Temple's bound with a proved gap for a 12-site piece of the triangular lattice in the Hubbard model

The sites, with one orbital each, lie on a triangular grid:

 1   2
   3   4   5   6
     7       8   9
  10  11          12

The 17 nearest-neighbour bonds are 1–2–3–4–5–6, 8–9, 10–11, 1–3, 2–4, 3–7, 4–7, 5–8, 6–8, 6–9, 7–10, 7–11 and 9–12. The Hamiltonian is H = −t Σ hᵢⱼ + U Σ nᵢ↑nᵢ↓, where hᵢⱼ = Σσ (c†ᵢσ cⱼσ + h.c.) hops along a bond. Here t = 1 and U = 3, so energies are in units of t.

With four electrons and total spin 0, this finite lattice model has 1,716 multiplets, with energies E₀ ≤ E₁ ≤ …. We bound E₀ from both sides, using only products of the Hamiltonian with vectors.

Bounds are rounded outwards: lower ones (including Temple's ρ) down, and upper ones (the mean energies) up. Differences and percentages come from the printed numbers.

Temple's inequality says that a state with mean energy m and variance σ² gives E₀ ≥ m − σ²/(ρ − m), provided that m < ρ ≤ E₁. It follows from ⟨(H − E₀)(H − ρ)⟩ ≥ 0. A Ritz value for E₁ is an upper bound, so it can't serve as ρ. But the repulsion is positive, so no level Eⱼ falls as U grows, and at U = 0 all are known. The one-electron levels are −3.2096, −2.6181, −1.7808, −0.8729, −0.2345, 0.4930, 0.8169, 1 (twice), 1.5173, 1.7421 and 2.1466. Listing their occupations from the lowest up, the free singlets begin:

level | occupations | energy
E₀ | 22 | −11.6554
E₁ | 211 | −10.8181
E₂ | 121 | −10.2266
E₃ | 202 | −9.9808
E₄ | 2101 | −9.9102
E₅ | 112 | −9.3893

The free E₁ gives ρ = −10.819, but at U = 3 the best trial state has m = −10.735326, which is above it. So start from E₂ ≥ −10.227 and raise U in steps, with the start and the steps planned from the numerical low spectrum up to the final U. Eⱼ ≥ x means that at most j levels lie below x, so finding i of them in a window under x leaves at most j − i below the window, there and at all larger U. Residuals verify each value to 10⁻⁴ (0.01 s in all, without the planning).

U | known | eigenvalues found below that | conclusion
2.4 | E₂ ≥ −10.227 | −10.2422 | E₁ ≥ −10.243

So ρ = −10.243 is valid at U = 3. The trial states are Lanczos vectors grown from the free ground singlet, which has Σ⟨nᵢ↑nᵢ↓⟩ = 0.0071 + 0.0251 + 0.0651 + 0.0478 + 0.0373 + 2×0.0782 + 0.0378 + 0.0464 + 2×0.0020 + 0.0009 = 0.4279, and so m ≈ −11.6554 + 3×0.4279. The tridiagonal matrix begins with −10.37, −1.32, 0.37, 2.01, −1.25 on its diagonal and 1.72, 2.69, 7.15, 4.46 beside it. Lehmann's bound is Temple's for the vector of the same Krylov space that makes it highest. Widths are shares of the 0.364 that m gains in all.

Lanczos steps | m ≥ E₀ | σ² | ρ − m | Temple | width | Lehmann | width
0 | −10.371 | 2.97 | 0.128 | −33.6 | 6382% | −33.6 | 6382%
1 | −10.689 | 0.237 | 0.446 | −11.23 | 149% | −11.19 | 138%
2 | −10.711 | 0.112 | 0.468 | −10.96 | 68% | −10.87 | 44%
3 | −10.726 | 0.0363 | 0.483 | −10.802 | 21% | −10.776 | 14%
4 | −10.7314 | 0.0155 | 0.4884 | −10.764 | 9.0% | −10.750 | 5.1%
6 | −10.73415 | 0.00318 | 0.49115 | −10.7407 | 1.8% | −10.7374 | 0.89%
8 | −10.73489 | 0.00107 | 0.49189 | −10.7371 | 0.61% | −10.73573 | 0.23%
10 | −10.73518 | 0.000470 | 0.49218 | −10.73614 | 0.26% | −10.73544 | 0.071%
12 | −10.735292 | 0.000155 | 0.492292 | −10.73561 | 0.087% | −10.735368 | 0.021%
15 | −10.735326 | 0.0000117 | 0.492326 | −10.735350 | 0.0066% | −10.735336 | 0.0027%

Taking E₀ ≈ −10.735326, after two steps the upper bound is off by 0.024 and Temple's by 0.22. The inequality allows the admixed states to sit at ρ, 0.492 above E₀, while their typical excitation energy σ²/(m − E₀) is 0.112/0.024 ≈ 4.7. The numerical E₁ ≈ −10.140 in place of ρ would narrow Temple's last bracket by a factor of 1.21. Temple's last bound is −10.735350, and Lehmann's best gives −10.735336 ≤ E₀ ≤ −10.735326. This singlet is nondegenerate, with the next at least 0.492326 higher.